Temple and Schur bounds for Fe₄ as a sulfide-bridged chain

All 4 sites are Fe³⁺ (s = 5/2). H = Σ J Sᵢ·Sⱼ over 3 bonds (model values, cm⁻¹):
J = 200 on 3–4
J = 180 on 2–3
J = 150 on 1–2
Bound E(S), the lowest energy of total spin S, and find the ground state's spin.

Bounds are rounded outwards (lower ones down, upper ones up), and the squared elements w and the terms of Schur's sum are rounded up. Errors and differences come from the printed numbers.

With S(…) summing spins, H is H₀ = 180 S(2,4)·S₃ plus V = 150 S₁·S₂ + 20 S₃·S₄. If S(2,4) and S(2,3,4) have spins a and b, H₀ has Kambe's levels ε = −90 a(a+1) + 90 b(b+1) − 787.5. Piece by piece,
  150 S₁·S₂ ≥ −150×(5/2)×(5/2 + 1) = −1312.5
  20 S₃·S₄ ≥ −20×(5/2)×(5/2 + 1) = −175
So V ≥ −1312.5 − 175 = −1487.5.

By Weyl, a sector's nth level is at least its nth ε − 1487.5; ρ is this bound for n = 2. Its first Kambe state has ⟨H⟩ = η ≥ E, where each bond of V adds J × projection factors × the dot product of the groups it joins. V's squared elements w to other states follow from 6j symbols, and only nonzero ones are listed. Temple gives E ≥ η − Σw/(ρ − η) if η < ρ. The Schur complement gives E ≥ L if L < ρ and Σ w/(ε − 1487.5 − L) ≤ η − L.

S = 0, 6 multiplets: (a, b) = (5, 5/2) at ε = −2700, (4, 5/2) at −1800, (3, 5/2) at −1080, (2, 5/2) at −540, …
  η = −2700 + 150×(6/7)×(−35/4) + 20×(1/2)×(−15) = −3975, and ρ = −3287.5.
  To (4, 5/2) at −1800: w = (150 + 20)²×275/144 < 55191
  Temple: E ≥ −3975 − 55191/687.5 ≥ −4055.3.
  Schur: L = −4047.7 works, as 55191/760.2 ≤ 72.61 ≤ 72.7.

S = 1, 15 multiplets: (a, b) = (5, 5/2) at ε = −2700, (4, 3/2) at −2250, (5, 7/2) at −2070, (4, 5/2) at −1800, …
  η = −2700 + 150×(6/7)×(−31/4) + 20×(1/2)×(−15) = −26925/7, between −3846.4286 and −3846.4285, and ρ = −3737.5.
  To (4, 3/2) at −2250: w = 150²×77/54 < 32083.4
  To (5, 7/2) at −2070: w = 150²×75/98 < 17219.4
  To (4, 5/2) at −1800: w = (31×150 + 35×20)²×11/7056 < 44621.3
  To (4, 7/2) at −1170: w = 150²×25/2646 < 212.586
  Temple: E ≥ −3846.4286 − 94136.686/108.9285 ≥ −4710.7, worse than Weyl's −4187.5.
  Schur: L = −4045.1 works, as 32083.4/307.6 + 17219.4/487.6 + 44621.3/757.6 + 212.586/1387.6 ≤ 104.3024 + 35.3147 + 58.8983 + 0.1533 = 198.6687 ≤ 198.6714.

S = 2, 21 multiplets: (a, b) = (5, 5/2) at ε = −2700, (4, 3/2) at −2250, (5, 7/2) at −2070, (3, 1/2) at −1800, …
  η = −2700 + 150×(6/7)×(−23/4) + 20×(1/2)×(−15) = −25125/7, between −3589.29 and −3589.28, and ρ = −3737.5.
  To (4, 3/2) at −2250: w = 150²×11/3 = 82500
  To (5, 7/2) at −2070: w = 150²×405/196 < 46493
  To (4, 5/2) at −1800: w = (23×150 + 35×20)²×11/7056 < 26850
  To (4, 7/2) at −1170: w = 150²×5/196 < 574
  Temple fails, as η ≥ ρ.
  Schur: L = −4019.6 works, as 82500/282.1 + 46493/462.1 + 26850/732.1 + 574/1362.1 ≤ 292.45 + 100.62 + 36.68 + 0.43 = 430.18 ≤ 430.31.

S = 3, 24 multiplets: (a, b) = (5, 5/2) at ε = −2700, (4, 3/2) at −2250, (5, 7/2) at −2070, (3, 1/2) at −1800, …
  η = −2700 + 150×(6/7)×(−11/4) + 20×(1/2)×(−15) = −22425/7, between −3203.58 and −3203.57, and ρ = −3737.5.
  To (4, 3/2) at −2250: w = 150²×11/2 = 123750
  To (5, 7/2) at −2070: w = 150²×675/196 < 77488
  To (4, 5/2) at −1800: w = (11×150 + 35×20)²×11/7056 < 8610
  To (4, 7/2) at −1170: w = 150²×25/588 < 956.7
  Temple fails, as η ≥ ρ.
  Schur: L = −3961.5 works, as 123750/224 + 77488/404 + 8610/674 + 956.7/1304 ≤ 552.46 + 191.81 + 12.78 + 0.74 = 757.79 ≤ 757.92.

Diagonalization certifies −4017.828 ≤ E(0) ≤ −4017.827. Errors from that upper end, relative to η − E ≈ −3975 + 4017.827 = 42.827, with Schur and Ritz keeping the lowest Kambe states exactly:
  Weyl: ≥ −4187.5 (396%)
  Temple: ≥ −4055.3 (87%)
  1 state: ≥ −4047.7 (70%), ≤ −3975 (100%)
  2 states: ≥ −4019.5 (3.9%), ≤ −4015.4 (5.7%)
  3 states: ≥ −4017.896 (0.16%), ≤ −4017.71 (0.27%)
  5 states: ≥ −4017.829 (<0.01%), ≤ −4017.827 (<0.01%)
Second-order perturbation theory, −3975 − 55191/900 ≈ −4036.3, is too low by 43% of η − E.

For other spins Weyl gives E(4) ≥ −4187.5 from (5, 5/2), E(5) ≥ −4187.5 from (5, 5/2), E(6) ≥ −3557.5 from (5, 7/2), and no less for the rest. Schur improves that to E(4) ≥ −3868.7 and E(5) ≥ −3608.7. That leaves S = 0, 1 and 2 open. With every sector diagonalized, E(0) ≤ −4017.827 and any other spin has E ≥ −3936.75, so 0 is lowest, by at least 81.077 cm⁻¹.